A lower bound worked in full for HCNH⁻ with C–N at 2.2 Å, (4e, 4o)

The model geometry is planar Cs, with these bond lengths in Å: C–N 1.30; C–H1 1.18; N–H2 1.05. Angles: H1–C–N 111°, H2–N–C 113°. Dihedral: H1–C–N–H2 0°. From there C–N is set to 2.2 Å, the pieces moving rigidly. H is the Coulomb Hamiltonian of 4 electrons in the 4 natural orbitals of a ¹A′ CASSCF/def2-SVP solution, with 6 inner orbitals (6 a′) kept full.

Orbitals (Cs labels; main atomic weights):
1 (a′): σ(C–N); N 2p 60%, C 2p 36%
2 (a″): π(C–N); N 2p 57%, C 2p 41%
3 (a″): π*(C–N); C 2p 56%, N 2p 43%
4 (a′): σ*(C–N); C 2p 58%, N 2p 31%

With E_pq = Σ_σ a†_pσ a_qσ, and leaving out the constant energy of the nuclei and inner orbitals, H = Σ h_pq E_pq + ½ Σ (pq|rs)(E_pq E_rs − δ_qr E_ps). The integrals below, rounded to whole millihartrees (mEh), define this finite model, whose lower bounds say nothing about the continuum. Those not related to them by permutation symmetry are zero.
h₁₁ = −1394, h₂₂ = −1230, h₃₃ = −1135, h₄₄ = −1130, h₁₄ = −211, h₂₃ = 227
(11|11) = 485, (22|22) = 414, (33|33) = 426, (44|44) = 498, (11|22) = 408, (11|33) = 399, (11|44) = 469, (22|33) = 412, (22|44) = 409, (33|44) = 419
(12|12) = 21, (13|13) = 14, (14|14) = 173, (23|23) = 187, (24|24) = 18, (34|34) = 21
(11|14) = 89, (11|23) = −74, (12|13) = −7, (12|24) = 5, (12|34) = −19, (13|24) = −15, (13|34) = 3, (14|22) = 58, (14|23) = −149, (14|33) = 24, (14|44) = 30, (22|23) = −64, (23|33) = −19, (23|44) = −17

Enclose its lowest singlet energy E by a trial state and a certificate short enough to check.

Energy bounds are rounded outwards (lower ones down, upper ones up), and floors on eigenvalues and the certificate's constant are rounded down. Gaps come from the printed energies.

The determinant Φ with occupations |2200⟩ has E₀ = 2h₁₁ + 2h₂₂ + (11|11) + (22|22) + 4(11|22) − 2(12|12) = −2759. These orthogonal functions have its spin:
E₃₂²Φ/2, with coupling to Φ (23|23) = 187, lies −2h₂₂ + 2h₃₃ − (22|22) + (33|33) − 4(11|22) + 4(11|33) + 2(12|12) − 2(13|13) = 180 above it
E₄₁²Φ/2, with coupling to Φ (14|14) = 173, lies −2h₁₁ + 2h₄₄ − (11|11) + (44|44) − 4(11|22) + 4(22|44) + 2(12|12) − 2(24|24) = 551 above it
E₃₁²E₄₂²Φ/4, with coupling to Φ 0
E₃₂E₄₁Φ, with squared norm 4 and coupling to Φ −2(13|24) + 4(14|23) = −566
On Φ and these, H − E₀ has the lower triangle [0; 187, 180; 173, 0, 551; 0, 173, 187, 787; −566, −558, −558, −566, 2836]. The coefficients 1, −0.5, −0.23, 0.18, 0.07 give E ≤ −2759 − 236.1361/1.3549 ≤ −2933.28. Full CI, which is numerically exact, gives E ≤ −2944.357, so the correlation energy E₀ − E is 185.357 mEh.

On 4 electrons, H is a sum over pairs of K = (h + h′)/3 + v, where h and h′ act on the pair's two electrons and v is their repulsion. A singlet has on average 3 singlet and 3 triplet pairs. Each costs at least K's lowest eigenvalue for its spin (the D condition). The normalized pair 11 has 2×(−1394)/3 + 485 = −444.3, and 12 has (−1394 − 1230)/3 + 408 ± 21. Here are K's blocks, as rounded lower triangles, each with a floor on its eigenvalues that was proved by exact elimination.
Singlet 11, 14, 22, 23, 33, 44: [−444.3; 26.4, −199.3; 21.0, 7.1, −406.0; −9.9, −34.0, 16.5, −189.3; 14.0, 4.2, 187.0, 80.1, −330.7; 173.0, −57.0, 18.0, 0, 21.0, −255.3] ≥ −565.5
Singlet 12, 13, 24, 34: [−445.7; −5.3, −430.0; −7.3, −168.0, −359.7; −164.0, −43.3, 58.7, −315.0] ≥ −569.9
Triplet 12, 13, 24, 34: [−487.7; 8.7, −458.0; 17.3, 130.0, −395.7; 134.0, 49.3, 58.7, −357.0] ≥ −575.2
Triplet 14, 23: [−545.3; −4.0, −563.3] ≥ −564.2
So E ≥ −3×569.9 − 3×575.2 = −3435.3, a gap of 265% of the correlation energy.

Holes give the Q condition. The full shell has the Fock elements F₁₁ = −1394 + 485 + 2×408 − 21 + 2×399 − 14 + 2×469 − 173 = 1435, F₂₂ = −1230 + 414 + 2×408 − 21 + 2×412 − 187 + 2×409 − 18 = 1416, F₃₃ = −1135 + 426 + 2×399 − 14 + 2×412 − 187 + 2×419 − 21 = 1529, F₄₄ = −1130 + 498 + 2×469 − 173 + 2×409 − 18 + 2×419 − 21 = 1750, F₁₄ = 64 and F₂₃ = −31, and the energy tr(h + F) = 1241. Its 4 holes have −F for h and the same repulsion, and form 3 singlet and 3 triplet pairs.
Singlet 11, 14, 22, 23, 33, 44: [−471.7; 95.7, −419.7; 21.0, 7.1, −530.0; −9.9, −34.0, −75.9, −382.7; 14.0, 4.2, 187.0, −12.3, −593.3; 173.0, 12.3, 18.0, 0, 21.0, −668.7] ≥ −775.0
Singlet 12, 13, 24, 34: [−521.3; −70.7, −575.0; 41.7, −168.0, −628.3; −164.0, 5.7, −6.7, −653.0] ≥ −779.8
Triplet 12, 13, 24, 34: [−563.3; −56.7, −603.0; −31.7, 130.0, −664.3; 134.0, 0.3, −6.7, −695.0] ≥ −787.2
Triplet 14, 23: [−765.7; −4.0, −756.7] ≥ −767.3
So E ≥ 1241 − 3×779.8 − 3×787.2 = −3460.0, a gap of 278%.

Subtracting squares first does better. Let γ_pq = ⟨E_pq⟩ and Γ_pq,rs = Σ_στ ⟨a†_pσ a†_qτ a_sτ a_rσ⟩ = Γ_qp,sr = Γ_rs,pq in a real state, so that ⟨H⟩ = Σ h_pq γ_pq + ½ Σ (pr|qs) Γ_pq,rs. ‖B‖² is ⟨B†B⟩ summed over any spin components, and P†_pq = a†_p↑a†_q↓ + a†_q↑a†_p↓ (one term if p = q).
s₁ = ‖E₁₄ − 0.81E₂₃ − 0.65E₃₂ + 0.5E₄₁‖² = 0.25γ₁₁ + 0.4225γ₂₂ + 0.6561γ₃₃ + γ₄₄ + 1.25Γ₁₄,₄₁ + 1.0786Γ₂₃,₃₂ + Γ₁₁,₄₄ − 2.11Γ₁₂,₄₃ − 2.27Γ₁₃,₄₂ + 1.053Γ₂₂,₃₃
s₂ = ‖E₁₄ + 0.38E₄₁ − 0.36E₃₃ − 0.35E₃₂‖² = 0.1444γ₁₁ + 0.1225γ₂₂ + 0.1296γ₃₃ + γ₄₄ + 0.252γ₂₃ + 1.1444Γ₁₄,₄₁ + 0.1225Γ₂₃,₃₂ + 0.1296Γ₃₃,₃₃ + 0.76Γ₁₁,₄₄ − 0.7Γ₁₂,₄₃ − 0.266Γ₁₃,₄₂ − 0.9936Γ₁₃,₄₃ + 0.252Γ₂₃,₃₃
s₃ = ‖P†₂₂ + 0.78P†₁₁ + 0.53P†₁₄ + 0.49P†₃₃‖² = 2.4103 − 0.8893γ₁₁ − γ₂₂ − 0.2401γ₃₃ − 0.2809γ₄₄ − 0.8268γ₁₄ + 0.3042Γ₁₁,₁₁ + 0.2809Γ₁₄,₁₄ + 0.2809Γ₁₄,₄₁ + 0.5Γ₂₂,₂₂ + 0.12005Γ₃₃,₃₃ + 0.8268Γ₁₁,₁₄ + 0.78Γ₁₁,₂₂ + 0.3822Γ₁₁,₃₃ + 1.06Γ₁₄,₂₂ + 0.5194Γ₁₄,₃₃ + 0.49Γ₂₂,₃₃
s₄ = ‖E₁₃ + 0.88E₃₄ − 0.87E₂₄ + 0.22E₃₁‖² = 0.0484γ₁₁ + γ₃₃ + 1.5313γ₄₄ + 0.3872γ₁₄ + 1.0484Γ₁₃,₃₁ + 0.7569Γ₂₄,₄₂ + 0.7744Γ₃₄,₄₃ + 0.44Γ₁₁,₃₃ − 0.3828Γ₁₂,₃₄ + 0.3872Γ₁₃,₃₄ − 1.74Γ₁₄,₃₂ + 1.76Γ₁₄,₃₃ − 1.5312Γ₂₄,₄₃
s₅ = ‖P†₁₂ − 0.59P†₁₃ + 0.46P†₂₄ − 0.31P†₃₄‖² = 3.3116 − 1.3481γ₁₁ − 1.2116γ₂₂ − 0.4442γ₃₃ − 0.3077γ₄₄ − 1.2858γ₁₄ + 1.4652γ₂₃ + Γ₁₂,₁₂ + Γ₁₂,₂₁ + 0.3481Γ₁₃,₁₃ + 0.3481Γ₁₃,₃₁ + 0.2116Γ₂₄,₂₄ + 0.2116Γ₂₄,₄₂ + 0.0961Γ₃₄,₃₄ + 0.0961Γ₃₄,₄₃ − 1.18Γ₁₂,₁₃ + 0.92Γ₁₂,₂₄ − 1.18Γ₁₂,₃₁ − 0.62Γ₁₂,₃₄ + 0.92Γ₁₂,₄₂ − 0.62Γ₁₂,₄₃ − 0.5428Γ₁₃,₂₄ + 0.3658Γ₁₃,₃₄ − 0.5428Γ₁₃,₄₂ + 0.3658Γ₁₃,₄₃ − 0.2852Γ₂₄,₃₄ − 0.2852Γ₂₄,₄₃
s₆ = ‖E₁₂ − 0.58E₄₃‖² = γ₂₂ + 0.3364γ₃₃ + Γ₁₂,₂₁ + 0.3364Γ₃₄,₄₃ − 1.16Γ₁₃,₂₄
s₇ = ‖E₂₃ + 0.84E₃₂ + 0.77E₄₄ − 0.7E₁₄‖² = 0.7056γ₂₂ + γ₃₃ + 1.0829γ₄₄ + 0.49Γ₁₄,₄₁ + 1.7056Γ₂₃,₃₂ + 0.5929Γ₄₄,₄₄ − 1.176Γ₁₂,₄₃ − 1.4Γ₁₃,₄₂ − 1.078Γ₁₄,₄₄ + 1.68Γ₂₂,₃₃ + 2.8336Γ₂₄,₃₄
s₈ = ‖P†₁₁ + 0.43P†₁₄ + 0.25P†₄₄‖² = 1.4323 − 1.1849γ₁₁ − 0.2474γ₄₄ − 1.075γ₁₄ + 0.5Γ₁₁,₁₁ + 0.1849Γ₁₄,₁₄ + 0.1849Γ₁₄,₄₁ + 0.03125Γ₄₄,₄₄ + 0.86Γ₁₁,₁₄ + 0.25Γ₁₁,₄₄ + 0.215Γ₁₄,₄₄
s₉ = ‖P†₂₂ + 0.35P†₃₃ − 0.27P†₂₃‖² = 1.2683 − 1.0729γ₂₂ − 0.1954γ₃₃ + 0.729γ₂₃ + 0.5Γ₂₂,₂₂ + 0.0729Γ₂₃,₂₃ + 0.0729Γ₂₃,₃₂ + 0.06125Γ₃₃,₃₃ − 0.54Γ₂₂,₂₃ + 0.35Γ₂₂,₃₃ − 0.189Γ₂₃,₃₃
s₁₀ = ‖P†₁₃ + 0.62P†₁₂ − 0.37P†₃₄ − 0.31P†₂₄‖² = 3.2348 − 1.3844γ₁₁ − 0.4805γ₂₂ − 1.1369γ₃₃ − 0.233γ₄₄ + 1.1244γ₁₄ − 1.4694γ₂₃ + 0.3844Γ₁₂,₁₂ + 0.3844Γ₁₂,₂₁ + Γ₁₃,₁₃ + Γ₁₃,₃₁ + 0.0961Γ₂₄,₂₄ + 0.0961Γ₂₄,₄₂ + 0.1369Γ₃₄,₃₄ + 0.1369Γ₃₄,₄₃ + 1.24Γ₁₂,₁₃ − 0.3844Γ₁₂,₂₄ + 1.24Γ₁₂,₃₁ − 0.4588Γ₁₂,₃₄ − 0.3844Γ₁₂,₄₂ − 0.4588Γ₁₂,₄₃ − 0.62Γ₁₃,₂₄ − 0.74Γ₁₃,₃₄ − 0.62Γ₁₃,₄₂ − 0.74Γ₁₃,₄₃ + 0.2294Γ₂₄,₃₄ + 0.2294Γ₂₄,₄₃

In ⟨H⟩ − 98.6s₁ − 49s₂ − 22s₃ − 14s₄ − 17s₅ − 13s₆ − 26s₇ − 69.8s₈ − 29.7s₉ − 5s₁₀, these coefficients change:
constant: −2.4103×22 − 3.3116×17 − 1.4323×69.8 − 1.2683×29.7 − 3.2348×5 ≥ −263.15
γ₁₁: −1394 − 0.25×98.6 − 0.1444×49 + 0.8893×22 − 0.0484×14 + 1.3481×17 + 1.1849×69.8 + 1.3844×5 ≈ −1294.29
γ₂₂: −1230 − 0.4225×98.6 − 0.1225×49 + 22 + 1.2116×17 − 13 − 0.7056×26 + 1.0729×29.7 + 0.4805×5 ≈ −1232.14
γ₃₃: −1135 − 0.6561×98.6 − 0.1296×49 + 0.2401×22 − 14 + 0.4442×17 − 0.3364×13 − 26 + 0.1954×29.7 + 1.1369×5 ≈ −1226.09
γ₄₄: −1130 − 98.6 − 49 + 0.2809×22 − 1.5313×14 + 0.3077×17 − 1.0829×26 + 0.2474×69.8 + 0.233×5 ≈ −1297.35
γ₁₄: −422 + 0.8268×22 − 0.3872×14 + 1.2858×17 + 1.075×69.8 − 1.1244×5 ≈ −317.96
γ₂₃: 454 − 0.252×49 − 1.4652×17 − 0.729×29.7 + 1.4694×5 ≈ 402.44
Γ₁₁,₁₁: 242.5 − 0.3042×22 − 0.5×69.8 ≈ 200.91
Γ₁₂,₁₂: 408 − 17 − 0.3844×5 ≈ 389.08
Γ₁₂,₂₁: 21 − 17 − 13 − 0.3844×5 ≈ −10.92
Γ₁₃,₁₃: 399 − 0.3481×17 − 5 ≈ 388.08
Γ₁₃,₃₁: 14 − 1.0484×14 − 0.3481×17 − 5 ≈ −11.6
Γ₁₄,₁₄: 469 − 0.2809×22 − 0.1849×69.8 ≈ 449.91
Γ₁₄,₄₁: 173 − 1.25×98.6 − 1.1444×49 − 0.2809×22 − 0.49×26 − 0.1849×69.8 ≈ −38.15
Γ₂₂,₂₂: 207 − 0.5×22 − 0.5×29.7 = 181.15
Γ₂₃,₂₃: 412 − 0.0729×29.7 ≈ 409.83
Γ₂₃,₃₂: 187 − 1.0786×98.6 − 0.1225×49 − 1.7056×26 − 0.0729×29.7 ≈ 28.14
Γ₂₄,₂₄: 409 − 0.2116×17 − 0.0961×5 ≈ 404.92
Γ₂₄,₄₂: 18 − 0.7569×14 − 0.2116×17 − 0.0961×5 ≈ 3.33
Γ₃₃,₃₃: 213 − 0.1296×49 − 0.12005×22 − 0.06125×29.7 ≈ 202.19
Γ₃₄,₃₄: 419 − 0.0961×17 − 0.1369×5 ≈ 416.68
Γ₃₄,₄₃: 21 − 0.7744×14 − 0.0961×17 − 0.3364×13 − 0.1369×5 ≈ 3.47
Γ₄₄,₄₄: 249 − 0.5929×26 − 0.03125×69.8 ≈ 231.4
Γ₁₁,₁₄: 178 − 0.8268×22 − 0.86×69.8 ≈ 99.78
Γ₁₁,₂₂: 21 − 0.78×22 = 3.84
Γ₁₁,₃₃: 14 − 0.3822×22 − 0.44×14 ≈ −0.57
Γ₁₁,₄₄: 173 − 98.6 − 0.76×49 − 0.25×69.8 = 19.71
Γ₁₂,₁₃: −148 + 1.18×17 − 1.24×5 = −134.14
Γ₁₂,₂₄: 10 − 0.92×17 + 0.3844×5 ≈ −3.72
Γ₁₂,₃₁: −14 + 1.18×17 − 1.24×5 = −0.14
Γ₁₂,₃₄: −30 + 0.3828×14 + 0.62×17 + 0.4588×5 ≈ −11.81
Γ₁₂,₄₂: 116 − 0.92×17 + 0.3844×5 ≈ 102.28
Γ₁₂,₄₃: −298 + 2.11×98.6 + 0.7×49 + 0.62×17 + 1.176×26 + 0.4588×5 ≈ −12.24
Γ₁₃,₂₄: −38 + 0.5428×17 + 1.16×13 + 0.62×5 ≈ −10.59
Γ₁₃,₃₄: 6 − 0.3872×14 − 0.3658×17 + 0.74×5 ≈ −1.94
Γ₁₃,₄₂: −298 + 2.27×98.6 + 0.266×49 + 0.5428×17 + 1.4×26 + 0.62×5 ≈ −12.42
Γ₁₃,₄₃: 48 + 0.9936×49 − 0.3658×17 + 0.74×5 ≈ 94.17
Γ₁₄,₂₂: 10 − 1.06×22 = −13.32
Γ₁₄,₃₂: −30 + 1.74×14 = −5.64
Γ₁₄,₃₃: 6 − 0.5194×22 − 1.76×14 ≈ −30.07
Γ₁₄,₄₄: 60 + 1.078×26 − 0.215×69.8 ≈ 73.02
Γ₂₂,₂₃: −128 + 0.54×29.7 ≈ −111.96
Γ₂₂,₃₃: 187 − 1.053×98.6 − 0.49×22 − 1.68×26 − 0.35×29.7 ≈ 18.32
Γ₂₃,₃₃: −38 − 0.252×49 + 0.189×29.7 ≈ −44.73
Γ₂₄,₃₄: −34 + 0.2852×17 − 2.8336×26 − 0.2294×5 ≈ −103.97
Γ₂₄,₄₃: 1.5312×14 + 0.2852×17 − 0.2294×5 ≈ 25.14
Sharing each, unrounded, among its equal moments gives new integrals, and a new K.
Singlet 11, 14, 22, 23, 33, 44: [−461.05; −4.39, −452.12; 3.84, −9.42, −459.13; −9.90, −21.82, 15.69, −381.44; −0.57, −21.26, 18.32, 63.22, −413.02; 19.71, −23.31, 18.00, 0, 21.00, −402.09] ≥ −468.21
Singlet 12, 13, 24, 34: [−463.99; −0.07, −463.64; −3.71, −11.50, −434.92; −12.03, −6.88, 27.66, −421.00] ≥ −468.19
Triplet 12, 13, 24, 34: [−442.14; 0.07, −440.45; −0.01, 0.91, −441.57; 0.22, 4.94, 2.52, −427.93] ≥ −442.18
Triplet 14, 23: [−375.82; −16.18, −437.71] ≥ −441.69
So E ≥ −263.15 − 3×468.21 − 3×442.18 = −2994.32, a gap of 27%, and with the short trial state −2994.32 ≤ E ≤ −2933.28.

What each square buys, with the weights optimized afresh each time:
square | E ≥ with those up to it | E ≥ with all but it
s₁ | −3087.6 | −3334
s₂ | −3079.2 | −3040.3
s₃ | −3061.4 | −3016.9
s₄ | −3056.9 | −3014.6
s₅ | −3044.0 | −3021.8
s₆ | −3038.8 | −3011.2
s₇ | −3032.1 | −3036.7
s₈ | −3012.5 | −3031.6
s₉ | −2997.6 | −3012.5
s₁₀ | −2993.3 | −2997.6

A semidefinite program over all squares of aa, a†a† and a†a (DQG) certifies −2955.56 (a gap of 6.0%, in 0.01 s). Adding T1 and T2′, the sums of two squares of cubic operators whose three-electron terms cancel, gives −2947.14 (a gap of 1.5%, in 0.04 s).